Two-electron density-matrix bounds for H₂AsCl, (6e, 6o)

The model geometry is Cs, with these bond lengths in Å: As–Cl 2.20; each As–H 1.53. Angles: H1–As–H2 91°, H1–As–Cl 96°. H is the Coulomb Hamiltonian of 6 electrons in the 6 natural orbitals of a ¹A′ CASSCF/cc-pVDZ solution, with 23 inner orbitals (17 a′, 6 a″) kept full. This finite model is defined by its integrals in double precision, and its lower bounds say nothing about the continuum.

Orbitals (Cs labels; main atomic weights):
1 (a′): σ(As–Cl, As–H); As 4p 50%, H 1s 32%
2 (a′): σ(As–Cl); Cl 3p 57%, As 4p 28%
3 (a″): σ(As–H); H 1s 54%, As 4p 44%
4 (a′): σ*(As–Cl, As–H); As 4p 33%, H 1s 27%, As 4s 17%
5 (a″): σ*(As–H); As 4p 51%, H 1s 45%
6 (a′): σ*(As–Cl, As–H); As 4p 53%, H 1s 22%, non-valence 10%

The determinant Φ with occupations |222000⟩ lies at −2694.8485 hartree. E is H's lowest singlet eigenvalue, in millihartree (mEh) from there, and −E will be called the correlation energy. How closely does each positivity condition bound E, and what does it forbid?

Energy bounds are rounded outwards (lower ones down, upper ones up). The gaps and percentages that follow come from the printed numbers, and are rounded down where marked ≥.

⟨H⟩ is linear in the one- and two-electron density matrices (the moments), so its minimum under conditions that every state obeys is a lower bound, here certified in interval arithmetic. The minimizing moments are called the optimum. With annihilators a, occupations n = a†a and their total N, ⟨B†B⟩ ≥ 0 for any linear combination B of monomials aa (D), a†a† (Q) or a†a (G). For aaa (T1) or a†aa (T2), the three-electron terms cancel in ⟨B†B + BB†⟩ ≥ 0. The moments are spin-invariant, and obey the sum rules ⟨X(N − 6)⟩ = ⟨XS_z⟩ = 0 for X = 1 or a†a. So the 6 electrons form 6 singlet and 9 triplet pairs, as do the 6 holes. The 204 distinct moments fill blocks of these sizes.
operators | A′ | A″
D, Q, spin 0 | 13 | 8
D, Q, spin 1 | 7 | 8
G, spin 0 | 20 | 16
G, spin 1 | 20 | 16
T1, spin 1/2 | 36 | 34
T1, spin 3/2 | 8 | 12
T2, spin 1/2 | 112 | 104
T2, spin 3/2 | 44 | 46

H couples Φ by V = 87 mEh to a function with occupations |220020⟩ that lies Δ = 1162 above it, so those two alone reach about Δ/2 − √(V² + Δ²/4) = −6.5. Full CI (95 ¹A′ functions) gives a state Ψ with the leading weights |222000⟩ 0.960, |220020⟩ 0.0058, |121110⟩ 0.0057, |112101⟩ 0.0041, |202002⟩ 0.0030, |121011⟩ 0.0030 and occupations 1.977, 1.973, 1.970, 0.029, 0.028, 0.023. Ψ proves E ≤ −45.8633 and is numerically exact, so a lower bound's gap to that is its own slack. Among cheaper upper bounds, CISD (31 functions) gives −44.68, CISDT (64 functions) gives −44.72 and CISDTQ (89 functions) gives −45.8548.

In the ladder, Pauli caps each spin orbital at one electron. An eigenvalue is the least value of a condition's mean square over B with coefficients of norm 1, and the last column has those below −10⁻⁵ of the next two conditions, at each optimum.
conditions | E ≥ | gap | gap over −E | seconds | eigenvalues
D | −962 | 916.1367 | 1998% | 0.02 | Q −2.0, G −6.0
D+Pauli | −862 | 816.1367 | 1779% | 0.02 | Q −1.0, G −1.6
DQ | −84.4 | 38.5367 | 84% | 0.03 | G −0.31, T1 −0.057
DG | −49.00 | 3.1367 | 6.8% | 0.04 | Q −0.020, T1 −0.014
DQG | −48.16 | 2.2967 | 5.0% | 0.05 | T1 −0.0032, T2 −0.0051
DQG+T1 | −46.0279 | 0.1646 | 0.36% | 0.09 | T2 −0.00044
DQG+T2 | −45.8697 | 0.0064 | 0.014% | 0.4 | –
DQG+T1+T2 | −45.8696 | 0.0063 | 0.014% | 0.4 | –

D alone lets orbital 1 [σ(As–Cl, As–H)] hold 2.93 electrons, and Pauli closes 11% of the D gap.

The D+Pauli optimum violates Q, for example on orbitals 1 [σ(As–Cl, As–H)] and 3 [σ(As–H)]. Take B₁ = a†₁↑a†₁↓ and B₂ = a†₃↑a†₃↓.
rounded mean of | Ψ | D+Pauli
B₁†B₁ = (1−n₁↑)(1−n₁↓) = 1 − n₁↑ − n₁↓ + n₁↑n₁↓ | 0.004 | 0.192
B₂†B₂ = (1−n₃↑)(1−n₃↓) = 1 − n₃↑ − n₃↓ + n₃↑n₃↓ | 0.009 | 0.002
B₁†B₂ = a₁↓a₁↑a†₃↑a†₃↓ = a†₃↑a†₃↓a₁↓a₁↑ | 0.005 | −0.658
In the last column the cross term's size exceeds the Cauchy–Schwarz limit √(0.192×0.002) = 0.020. For B = B₁ + B₂, ⟨B†B⟩ = 0.192 + 0.002 − 2×0.658 = −1.122, against 0.023 in Ψ. In all, Q closes 95% of the D+Pauli gap. Imposing this 2×2 block alone gives E ≥ −843, or 2.4% of the gain from Q. All of Q on these 2 orbitals gives E ≥ −795, or 8.6% of that gain.

The DQ optimum violates G, for example on orbitals 1 [σ(As–Cl, As–H)] and 3 [σ(As–H)]. Take B₁ = a†₁↑a₃↓ and B₂ = a†₃↑a₁↓.
rounded mean of | Ψ | DQ
B₁†B₁ = (1−n₁↑)n₃↓ = n₃↓ − n₁↑n₃↓ | 0.007 | −0.001
B₂†B₂ = n₁↓(1−n₃↑) = n₁↓ − n₁↓n₃↑ | 0.011 | −0.001
B₁†B₂ = a†₃↓a₁↑a†₃↑a₁↓ = −a†₃↑a†₃↓a₁↓a₁↑ | −0.005 | −0.014
The last column's −0.001 for B₁ is already impossible, and the cross term makes it worse. For B = B₁ + B₂, ⟨B†B⟩ = −0.001 − 0.001 − 2×0.014 = −0.030, against 0.008 in Ψ. In all, G closes 94% of the DQ gap. Imposing this 2×2 block alone gives E ≥ −83.1, or 3.6% of the gain from G. All of G on these 2 orbitals gives E ≥ −81.2, or 8.8% of that gain.

The DG optimum violates Q, for example on orbitals 1 [σ(As–Cl, As–H)] and 4 [σ*(As–Cl, As–H)]. Take B₁ = a†₄↑a†₄↓ and B₂ = a†₁↑a†₁↓.
rounded mean of | Ψ | DG
B₁†B₁ = (1−n₄↑)(1−n₄↓) = 1 − n₄↑ − n₄↓ + n₄↑n₄↓ | 0.9779 | 0.9804
B₂†B₂ = (1−n₁↑)(1−n₁↓) = 1 − n₁↑ − n₁↓ + n₁↑n₁↓ | 0.0043 | 0.0022
B₁†B₂ = a₄↓a₄↑a†₁↑a†₁↓ = a†₁↑a†₁↓a₄↓a₄↑ | −0.0484 | −0.0714
In the last column the cross term's size exceeds the Cauchy–Schwarz limit √(0.9804×0.0022) = 0.0464. For B = B₁ + 10B₂, ⟨B†B⟩ = 0.9804 + 100×0.0022 − 20×0.0714 = −0.2276, against 0.4399 in Ψ. In all, Q closes 27% of the DG gap. Imposing this 2×2 block alone gives E ≥ −48.98, or 2.4% of the gain from Q. All of Q on these 2 orbitals gives E ≥ −48.97, or 3.6% of that gain.

The DQG optimum violates T1, for example on orbitals 1 [σ(As–Cl, As–H)], 2 [σ(As–Cl)], 3 [σ(As–H)], 4 [σ*(As–Cl, As–H)] and 5 [σ*(As–H)]. Take B₁ = a₅↓a₃↑a₁↑ and B₂ = a₄↓a₂↑a₁↑ (braces are anticommutators).
rounded mean of | Ψ | DQG
{B₁†, B₁} = n₁↑n₃↑n₅↓ + (1−n₁↑)(1−n₃↑)(1−n₅↓) = 1 − n₁↑ − n₃↑ − n₅↓ + n₁↑n₃↑ + n₁↑n₅↓ + n₃↑n₅↓ | 0.0014 | 0.0014
{B₂†, B₂} = n₁↑n₂↑n₄↓ + (1−n₁↑)(1−n₂↑)(1−n₄↓) | 0.0033 | 0.0005
{B₁†, B₂} = [n₁↑ + (1−n₁↑)]a†₃↑a†₅↓a₄↓a₂↑ = a†₃↑a†₅↓a₄↓a₂↑ | −0.0020 | −0.0019
In the last column the cross term's size exceeds the Cauchy–Schwarz limit √(0.0014×0.0005) = 0.0008. For B = B₁ + B₂, ⟨B†B + BB†⟩ = 0.0014 + 0.0005 − 2×0.0019 = −0.0019, against 0.0007 in Ψ. In all, T1 closes 93% of the DQG gap. Imposing this 2×2 block alone gives E ≥ −48.12, or 1.9% of the gain from T1. All of T1 on these 5 orbitals gives E ≥ −47.623, or 25% of that gain.

The DQG optimum violates T2, for example on orbitals 4 [σ*(As–Cl, As–H)], 5 [σ*(As–H)] and 6 [σ*(As–Cl, As–H)]. Take B₁ = a†₅↓a₆↑a₄↑, B₂ = a†₄↓a₆↑a₅↑ and B₃ = a†₄↓a₅↑a₄↑.
rounded mean of | Ψ | DQG
{B₁†, B₁} = n₄↑(1−n₅↓)n₆↑ + (1−n₄↑)n₅↓(1−n₆↑) = n₅↓ − n₄↑n₅↓ + n₄↑n₆↑ − n₅↓n₆↑ | 0.0077 | 0.0102
{B₂†, B₂} = (1−n₄↓)n₅↑n₆↑ + n₄↓(1−n₅↑)(1−n₆↑) | 0.0067 | 0.0052
{B₃†, B₃} = n₄↑(1−n₄↓)n₅↑ + (1−n₄↑)n₄↓(1−n₅↑) | 0.0043 | 0.0029
{B₁†, B₂} = −[n₆↑ + (1−n₆↑)]a†₄↑a†₄↓a₅↓a₅↑ = −a†₄↑a†₄↓a₅↓a₅↑ | −0.0042 | −0.0065
{B₁†, B₃} = [n₄↑ + (1−n₄↑)]a†₄↓a†₆↑a₅↓a₅↑ = a†₄↓a†₆↑a₅↓a₅↑ | 0.0029 | 0.0020
{B₂†, B₃} = −[(1−n₄↓)n₅↑ − n₄↓(1−n₅↑)]a†₆↑a₄↑ = (n₄↓ − n₅↑)a†₆↑a₄↑ | 0.0017 | 0.0018
For B = B₁ + B₂ − B₃, the last column gives ⟨B†B + BB†⟩ = 0.0102 + 0.0052 + 0.0029 − 2×0.0065 − 2×0.0020 − 2×0.0018 = −0.0023, against 0.0011 in Ψ. In all, T2 closes 99.7% of the DQG gap. Imposing this 3×3 block alone gives E ≥ −48.11, or 2.2% of the gain from T2. All of T2 on these 3 orbitals gives E ≥ −48.05, or 4.8% of that gain.

The DQG+T1 optimum violates T2, for example on orbitals 4 [σ*(As–Cl, As–H)], 5 [σ*(As–H)] and 6 [σ*(As–Cl, As–H)]. Take B₁ = a†₆↓a₆↑a₅↑ and B₂ = a†₄↓a₅↑a₄↑.
rounded mean of | Ψ | DQG+T1
{B₁†, B₁} = n₅↑n₆↑(1−n₆↓) + (1−n₅↑)(1−n₆↑)n₆↓ = n₆↓ + n₅↑n₆↑ − n₅↑n₆↓ − n₆↑n₆↓ | 0.004306 | 0.004116
{B₂†, B₂} = n₄↑(1−n₄↓)n₅↑ + (1−n₄↑)n₄↓(1−n₅↑) | 0.004308 | 0.004032
{B₁†, B₂} = −[n₅↑ + (1−n₅↑)]a†₄↓a†₆↑a₆↓a₄↑ = −a†₄↓a†₆↑a₆↓a₄↑ | 0.004273 | 0.004103
In the last column the cross term's size exceeds the Cauchy–Schwarz limit √(0.004116×0.004032) = 0.004074. For B = B₁ − B₂, ⟨B†B + BB†⟩ = 0.004116 + 0.004032 − 2×0.004103 = −0.000058, against 0.000068 in Ψ. In all, T2 closes 96% of the DQG+T1 gap. Imposing this 2×2 block alone gives E ≥ −46.0245, or 2.1% of the gain from T2. All of T2 on these 3 orbitals gives E ≥ −46.0227, or 3.3% of that gain.

The optima's moments, here and above, are uncertified. In this selection, n with no arrow counts both spins, and S is an orbital's spin.
rounded mean of | Ψ | DQG+T1+T2 | DQG+T1 | DQG | DQ
n₁ | 1.977 | 1.977 | 1.977 | 1.974 | 1.961
n₂ | 1.973 | 1.973 | 1.973 | 1.973 | 1.961
n₃ | 1.970 | 1.970 | 1.969 | 1.969 | 1.961
n₄ | 0.029 | 0.029 | 0.030 | 0.028 | 0.039
n₅ | 0.028 | 0.028 | 0.028 | 0.031 | 0.039
n₆ | 0.023 | 0.023 | 0.023 | 0.026 | 0.039
a†₅↑a†₅↓a₃↓a₃↑ | −0.076 | −0.076 | −0.077 | −0.090 | −0.128
a†₆↑a†₆↓a₂↓a₂↑ | −0.056 | −0.056 | −0.056 | −0.066 | −0.119
a†₄↑a†₄↓a₂↓a₂↑ | −0.053 | −0.053 | −0.054 | −0.048 | −0.055
S₁·S₃ | −0.007 | −0.007 | −0.007 | −0.005 | −0.005
S₄·S₆ | −0.006 | −0.006 | −0.006 | −0.005 | −0.002

So −45.8696 ≤ E ≤ −45.8633. CISD provably holds at least 44.68/48.16 ≥ 92.7% of the correlation energy by DQG, and 44.68/45.8696 ≥ 97.4% by DQG+T1+T2.